Two-mode Dicke model of 5 + 1 qubits

Qubits with Pauli matrices X, Y, Z form groups of N = 5 and 1, and Σₛ sums over group s. They couple to two untruncated modes through q = a + a†, q′ = b + b† and yₛ = ΣₛXᵢ/√Nₛ. In units of a's quantum,
H = a†a + 2.25b†b + 0.125Σ₁Zᵢ + Σ₂Zᵢ + 0.2qy₁ + 0.4qy₂ + 0.3q′y₂.
Enclose the ground energy E over all spin sectors, and ⟨q²⟩.

Bounds and percentage ranges are rounded outwards (lower ends down, upper ends up), and product states' energies are rounded up. Gaps and percentage errors come from the printed numbers.

With |A|² = A†A, a†a = |a − a†|²/4 + q²/4 − 1/2, so the commuting coordinates x = (q, q′, y₁, y₂) have the potential xᵀKx/4, with K = [1, 0, 0.4, 0.8; 0, 2.25, 0, 0.6; 0.4, 0, 0, 0; 0.8, 0.6, 0, 0]. The qubits' splittings are Δ = 0.25, 2. If each group were an oscillator (Holstein–Primakoff), the squared frequencies would be the eigenvalues of diag(1, 2.25, 0.25, 2)(K + diag(0, 0, 0.25, 2)), so z⁴ − 10.125z³ + 27.00140625z² − 13.43828125z + 0.014175 = 0 and z ≈ 0.00106, 0.641, 3.49, 5.99. The unrounded roots estimate E as (Σ√z − 5.5)/2 − 1.625 ≈ −1.8003. A product state with ⟨X⟩ = 0, 0, and each mode in its best Gaussian state, gives E ≤ −1.6250. Ritz's method on 5952 permutation-symmetric states about it gives E ≤ −1.7577, a gain of C ≈ 0.133.

From below, subtract |A|²/4 for one operator A on each mode and each qubit, as if the ground state were a Gaussian in x.
For a: A = (a − a†) + 0.91q − 0.022q′ + 0.396y₁ + 0.295y₂. Its commutator leaves (0.91 − 1)/2 = −0.045.
For b: A = 1.5(b − b†) − 0.033q + 1.488q′ + 0.014y₁ + 0.223y₂. Its commutator leaves (2.232 − 2.25)/2 = −0.009.
For a qubit of group 1: A = −icY + 0.55(X − y₁/√5) + (0.182q + 0.004q′ + 0.373y₁ − 0.027y₂)/√5. Its own X has the weight 0.55 + (0.373 − 0.55)/5 = 0.5146, so c = 0.25/0.5146 ≈ 0.48581 makes the commutator supply 0.125Z. In the sum over the group, Σ(X − y/√N)² = N − y² and its cross terms cancel, so the group costs 5(c² + 0.55²)/4 ≤ 0.6732.
For the single qubit: A = −icY + 0.369q + 0.186q′ − 0.074y₁ + 1.473y₂, with c = 2/1.473. Adding 1.52²(y₂² − 1)/4 = 0 makes its cost (c² + 1.52²)/4 ≤ 1.0385.
Let W's rows be the linear forms in x that end each A. What is left of K is
K + diag(0, 0, 0.55², 1.52²) − WᵀW = [0.001526, −0.000238, −0.000478, 0.000286; −0.000238, 0.00076, 0.000152, 0.000796; −0.000478, 0.000152, 0.000883, −0.000869; 0.000286, 0.000796, −0.000869, 0.003188].
That is positive semidefinite, with the nonzero pivots 0.0015, 7.2e-4, 7.2e-4, 0.0011, so E ≥ −0.045 − 0.009 − 0.6732 − 1.0385 = −1.7657.

With more digits, and with parts of W left out:
restriction | lower bound | gap/C | time
no x in the modes' A (adiabatic) | −3.251 | 11 | 20 ms
W diagonal | −2.757 | 7.5 | 20 ms
no q or q′ in the qubits' A | −1.889 | 0.99 | 20 ms
no y in the modes' A | −1.961 | 1.5 | 20 ms
no restriction | −1.7638 | 0.046 | 20 ms
The oscillator estimate is too low by 27% to 33% of C.

Re-optimized squares give H + 0.05q² ≥ −1.6932 and H − 0.05q² ≥ −1.8616. Subtracting E ≤ −1.7577 and dividing shows 1.29 ≤ ⟨q²⟩ ≤ 2.078 in the ground state, where a's vacuum has 1.

With one thing changed, and C taken afresh in each row:
change | product state's ⟨X⟩ | its energy | oscillator estimate | E | gap/C
mode–qubit couplings × 0.25 | 0, 0 | −1.6250000 | −1.6317529 | [−1.6317322, −1.6317230] | 0.0014
× 0.5 | 0, 0 | −1.62500 | −1.65332 | [−1.65293, −1.65276] | 0.0061
× 0.75 | 0, 0 | −1.6250 | −1.6954 | [−1.6926, −1.6914] | 0.018
× 1.5 | 0.923, 0.83 | −2.108 | unstable | [−2.253, −2.175] | 1.2
× 2 | 0.978, 0.946 | −3.259 | unstable | [−3.366, −3.281] | 3.9
each N × 4 | 0, 0 | −6.5000 | −6.6753 | [−6.6568, −6.6519] | 0.032
each N × 20 | 0, 0 | −32.5000 | −32.6753 | [−32.6684, −32.6653] | 0.019